A ladder of bounds on the lowest ¹A₁, ³B₂ and ¹B₂ levels of He₂H₂⁴⁺ (butterfly, R = 1.5 bohr)

Two electrons move in the continuum around fixed nuclei: two equilateral triangles of side R share the edge H(1)–H(2) and have their tips at He(1) and He(2), with a dihedral angle of 120°, where R = 1.5. In atomic units Ĥ = h₁ + h₂ + 1/r₁₂, with h = −∇²/2 − 1/r_H(1) − 1/r_H(2) − 2/r_He(1) − 2/r_He(2). Energies omit the nuclear repulsion, 1/1.5 + 4·2/1.5 + 4/2.25 ≈ 7.778. The point group is C2v, with H(1) at (0.75, 0, −0.43), H(2) at (−0.75, 0, −0.43), He(1) at (0, 1.13, 0.22) and He(2) at (0, −1.13, 0.22). In each of the sectors ¹A₁ (totally symmetric), ³B₂ (transforming like y) and ¹B₂, the levels are E₀ ≤ E₁ ≤ …, with each multiplet counted once. Enclose E₀.

Bounds are rounded outwards (lower ones and ρ down, upper ones up). Percentage gaps come from the printed numbers.

The simplest bound unites the centres. With the hydrogen-like g_A = −∇²/2 − 6/r_A, h = (1/6)g_H(1) + (1/6)g_H(2) + (1/3)g_He(1) + (1/3)g_He(2), so dropping the repulsion and filling each g's shells gives at least −36 for singlets (1s²) and −22.5 for triplets (1s 2s). The states of h below −0.84 are counted by the eigenvalues above 1 of its Birman–Schwinger kernel. Expanding that in 2024 Sturmians, with a bound on the rest, shows that eigenvalue number 30 is at most 0.979, so there are only 29: 12×a₁ + 7×b₂ + 7×b₁ + 3×a₂. Gaussian orbitals |i⟩ approximate those, and 5×a₁ + 3×b₂ + 3×b₁ + a₂ more allow for correlation. Bounds on their residuals prove h ≥ Σ eᵢ|i⟩⟨i| − 0.84(1 − P), where P projects on all 41. These are the main ones used below, with their radius about the centre of charge, their mean inverse distance from each kind of centre (which shows where they sit) and their e:

orbital | √⟨r²⟩ | ⟨1/r_H(1)⟩ | ⟨1/r_He(1)⟩ | e
1a₁ | 1.15 | 0.88 | 1.10 | −4.606
1b₂ | 1.34 | 0.68 | 1.32 | −4.078
2a₁ | 1.42 | 0.95 | 0.87 | −2.994
3a₁ | 1.7 | 0.62 | 0.72 | −2.391
2b₂ | 2.1 | 0.56 | 0.59 | −1.914

¹A₁ has 17·18/2 (a₁⊗a₁) + 10·11/2 (b₂⊗b₂) + 10·11/2 (b₁⊗b₁) + 4·5/2 (a₂⊗a₂) = 273 configurations. ³B₂ has 17·10 (a₁⊗b₂) + 10·4 (b₁⊗a₂) = 210 configurations. ¹B₂ has 17·10 (a₁⊗b₂) + 10·4 (b₁⊗a₂) = 210 configurations. Without repulsion a configuration has its bare energy, the sum of its e. A state with an electron outside P is only known to lie above −4.606 − 0.84 = −5.446, a ceiling on every bound from these orbitals. Bazley's projection restores part of the repulsion: by Cauchy–Schwarz, 1/r₁₂ is at least the operator that is (Q r₁₂ Q)⁻¹ on a set Q of configurations and 0 elsewhere, so that replacement lowers every level.

Alone in Q, a configuration is lifted by 1/⟨r₁₂⟩, which is less than its true ⟨1/r₁₂⟩, while the others stay at their bare energies. The lowest few are:

sector | configuration | bare | ⟨r₁₂⟩ | bare + 1/⟨r₁₂⟩ | ⟨1/r₁₂⟩
¹A₁ | (1a₁)² | −4.606 − 4.606 = −9.212 | 1.477 | −8.53 | 0.899
¹A₁ | (1b₂)² | −4.078 − 4.078 = −8.156 | 1.666 | −7.56 | 0.931
¹A₁ | 1a₁ 2a₁ | −4.606 − 2.994 = −7.600 | 1.566 | −6.96 | 0.897
¹A₁ | 1a₁ 3a₁ | −4.606 − 2.391 = −6.997 | 1.803 | −6.44 | 0.759
³B₂ | 1a₁ 1b₂ | −4.606 − 4.078 = −8.684 | 2.068 | −8.20 | 0.537
³B₂ | 1b₂ 2a₁ | −4.078 − 2.994 = −7.072 | 2.004 | −6.57 | 0.583
³B₂ | 1a₁ 2b₂ | −4.606 − 1.914 = −6.520 | 2.231 | −6.07 | 0.530
³B₂ | 1b₂ 3a₁ | −4.078 − 2.391 = −6.469 | 2.085 | −5.99 | 0.584
¹B₂ | 1a₁ 1b₂ | −4.606 − 4.078 = −8.684 | 1.123 | −7.79 | 1.20
¹B₂ | 1b₂ 2a₁ | −4.078 − 2.994 = −7.072 | 1.637 | −6.46 | 0.860
¹B₂ | 1a₁ 2b₂ | −4.606 − 1.914 = −6.520 | 2.193 | −6.06 | 0.598
¹B₂ | 1b₂ 3a₁ | −4.078 − 2.391 = −6.469 | 1.844 | −5.93 | 0.735

With Q made of all configurations of the lowest orbitals (40 s in all), each sector's first two levels are bounded as follows:

orbitals | size of Q in ¹A₁ | E₀ ≥ | E₁ ≥ | size of Q in ³B₂ | E₀ ≥ | E₁ ≥ | size of Q in ¹B₂ | E₀ ≥ | E₁ ≥
1 | 1 | −8.535 | −8.156 | 0 | −8.684 | −7.072 | 0 | −8.684 | −7.072
2 | 2 | −8.512 | −7.600 | 1 | −8.201 | −7.072 | 1 | −7.794 | −7.072
3 | 4 | −8.507 | −7.451 | 2 | −8.194 | −6.560 | 2 | −7.774 | −6.520
4 | 5 | −8.501 | −7.448 | 2 | −8.194 | −6.560 | 2 | −7.774 | −6.520
6 | 12 | −8.484 | −7.431 | 4 | −8.181 | −6.560 | 4 | −7.760 | −6.520
9 | 17 | −8.483 | −7.427 | 10 | −8.180 | −6.555 | 10 | −7.752 | −6.418
13 | 34 | −8.479 | −7.415 | 21 | −8.177 | −6.542 | 21 | −7.736 | −6.408
29 | 140 | −8.474 | −7.405 | 105 | −8.173 | −6.535 | 105 | −7.724 | −6.398
35 | 202 | −8.462 | −7.388 | 152 | −8.168 | −6.526 | 152 | −7.701 | −6.381
41 | 273 | −8.454 | −7.366 | 210 | −8.164 | −6.515 | 210 | −7.670 | −6.365

For a normalized ψ of K symmetrized correlated Gaussians, λ = ⟨Ĥ⟩ is an upper bound and r = (Ĥ − λ)ψ is the residual. If λ < ρ ≤ E₁, then (Ĥ − E₀)(Ĥ − ρ) ≥ 0, which gives Temple's E₀ ≥ λ − ‖r‖²/(ρ − λ). Even with half its kinetic energy, h is certified to stay above −7. So with T the electrons' kinetic energy and any s > 0, Ĥ + c ≥ (T + s)/2 for c = 14 + s/2. Dividing the product by Ĥ + c discounts the residual's short wavelengths, and gives the weighted bound E₀ ≥ λ − μ(ρ + c)/(ρ − λ) for a certified μ ≥ 2⟨r|(T + s)⁻¹|r⟩. Both norms are rounded up far enough to cover the rounding of λ.

¹A₁ has ρ = −7.366, s = 2 and c = 15:

K | λ | ‖r‖² | μ | Temple's bound | weighted bound | seconds
2 | −8.271 | 6.88 | 0.282 | −15.88 | −10.650 | 0.2
4 | −8.359 | 5.48 | 0.140 | −13.88 | −9.436 | 0.4
8 | −8.406 | 4.10 | 0.0440 | −12.35 | −8.729 | 0.8
16 | −8.4229 | 2.07 | 0.00834 | −10.39 | −8.4832 | 1.8
32 | −8.4256 | 0.957 | 0.00146 | −9.329 | −8.4362 | 4.4
64 | −8.42610 | 0.343 | 0.000150 | −8.750 | −8.42719 | 15
128 | −8.426152 | 0.131 | 1.96×10⁻⁵ | −8.550 | −8.426294 | 43

In the last row ρ − λ = 1.060152, so the weighted bound subtracts 1.96×10⁻⁵·7.634/1.060152 ≤ 0.000142.

³B₂ has ρ = −6.515, s = 2 and c = 15:

K | λ | ‖r‖² | μ | Temple's bound | weighted bound | seconds
2 | −8.032 | 8.50 | 0.225 | −13.64 | −9.291 | 0.1
4 | −8.105 | 5.73 | 0.0830 | −11.71 | −8.548 | 0.3
8 | −8.1378 | 3.65 | 0.0192 | −10.39 | −8.2382 | 0.7
16 | −8.1442 | 1.69 | 0.00392 | −9.19 | −8.1647 | 1.8
32 | −8.14566 | 0.759 | 0.000575 | −8.612 | −8.14866 | 4.2
64 | −8.145855 | 0.322 | 6.04×10⁻⁵ | −8.344 | −8.146170 | 13
128 | −8.1458743 | 0.104 | 7.02×10⁻⁶ | −8.2097 | −8.1459109 | 51

In the last row ρ − λ = 1.6308743, so the weighted bound subtracts 7.02×10⁻⁶·8.485/1.6308743 ≤ 0.0000366.

¹B₂ has ρ = −6.365, s = 2 and c = 15:

K | λ | ‖r‖² | μ | Temple's bound | weighted bound | seconds
2 | −7.479 | 7.00 | 0.242 | −13.77 | −9.355 | 0.2
4 | −7.555 | 5.08 | 0.0996 | −11.83 | −8.278 | 0.4
8 | −7.586 | 3.80 | 0.0383 | −10.70 | −7.857 | 0.9
16 | −7.6011 | 1.80 | 0.00866 | −9.06 | −7.6616 | 2.0
32 | −7.60429 | 0.809 | 0.00138 | −8.258 | −7.61391 | 4.5
64 | −7.60478 | 0.376 | 0.000168 | −7.909 | −7.60596 | 14
128 | −7.604844 | 0.147 | 2.10×10⁻⁵ | −7.724 | −7.604991 | 49

In the last row ρ − λ = 1.239844, so the weighted bound subtracts 2.10×10⁻⁵·8.635/1.239844 ≤ 0.000147.

Here are the lower bounds together. In brackets is each one's gap to the best upper bound, relative to the ionization energy (the ion's ground energy, from a separate trial function, less this level's upper bound: −4.601 + 8.426 = 3.825 for ¹A₁, −4.601 + 8.145 = 3.544 for ³B₂, −4.601 + 7.604 = 3.003 for ¹B₂).

method | ¹A₁ | ³B₂ | ¹B₂
united centres | −36 (721%) | −22.5 (405%) | −36 (946%)
bare | −9.212 (21%) | −8.684 (15%) | −8.684 (36%)
Bazley, one configuration | −8.535 (2.8%) | −8.201 (1.6%) | −7.794 (6.3%)
Bazley, 41 orbitals | −8.454 (0.73%) | −8.164 (0.51%) | −7.670 (2.2%)
Temple | −8.550 (3.2%) | −8.2097 (1.8%) | −7.724 (4.0%)
weighted | −8.426294 (0.0037%) | −8.1459109 (0.0010%) | −7.604991 (0.0049%)
E₀ ∈ | [−8.426294, −8.426152] | [−8.1459109, −8.1458743] | [−7.604991, −7.604844]

³B₂ − ¹A₁ is in [0.2802411, 0.2804197], and the first row whose bound on ³B₂ proves that order is "Bazley, one configuration". ¹B₂ − ¹A₁ is in [0.821161, 0.821450], and the first row whose bound on ¹B₂ proves that order is "Bazley, one configuration". Adding at least 7.777 for the centres puts ¹A₁ above −0.650, at least 3.350 above separated ground-state He⁺ + He⁺ + H⁺ + H⁺ (−2 − 2 = −4). Adding at least 7.777 for the centres puts ³B₂ above −0.369, at least 3.631 above separated ground-state He⁺ + He⁺ + H⁺ + H⁺. The lowest triplet is ³B₂, as the same methods give ³A₁ ≥ −7.001, ³B₁ ≥ −6.935 and ³A₂ ≥ −6.414. The last trial functions have these means, which are not bounds (Σ runs over the electrons, and equivalent centres are averaged):

state | kinetic energy | r₁₂ | 1/r₁₂ | Σ1/r_H(1) | Σ1/r_He(1)
¹A₁ | 3.160 | 1.81 | 0.678 | 1.687 | 2.223
³B₂ | 4.116 | 2.16 | 0.511 | 1.514 | 2.436
¹B₂ | 3.494 | 1.37 | 0.945 | 1.624 | 2.199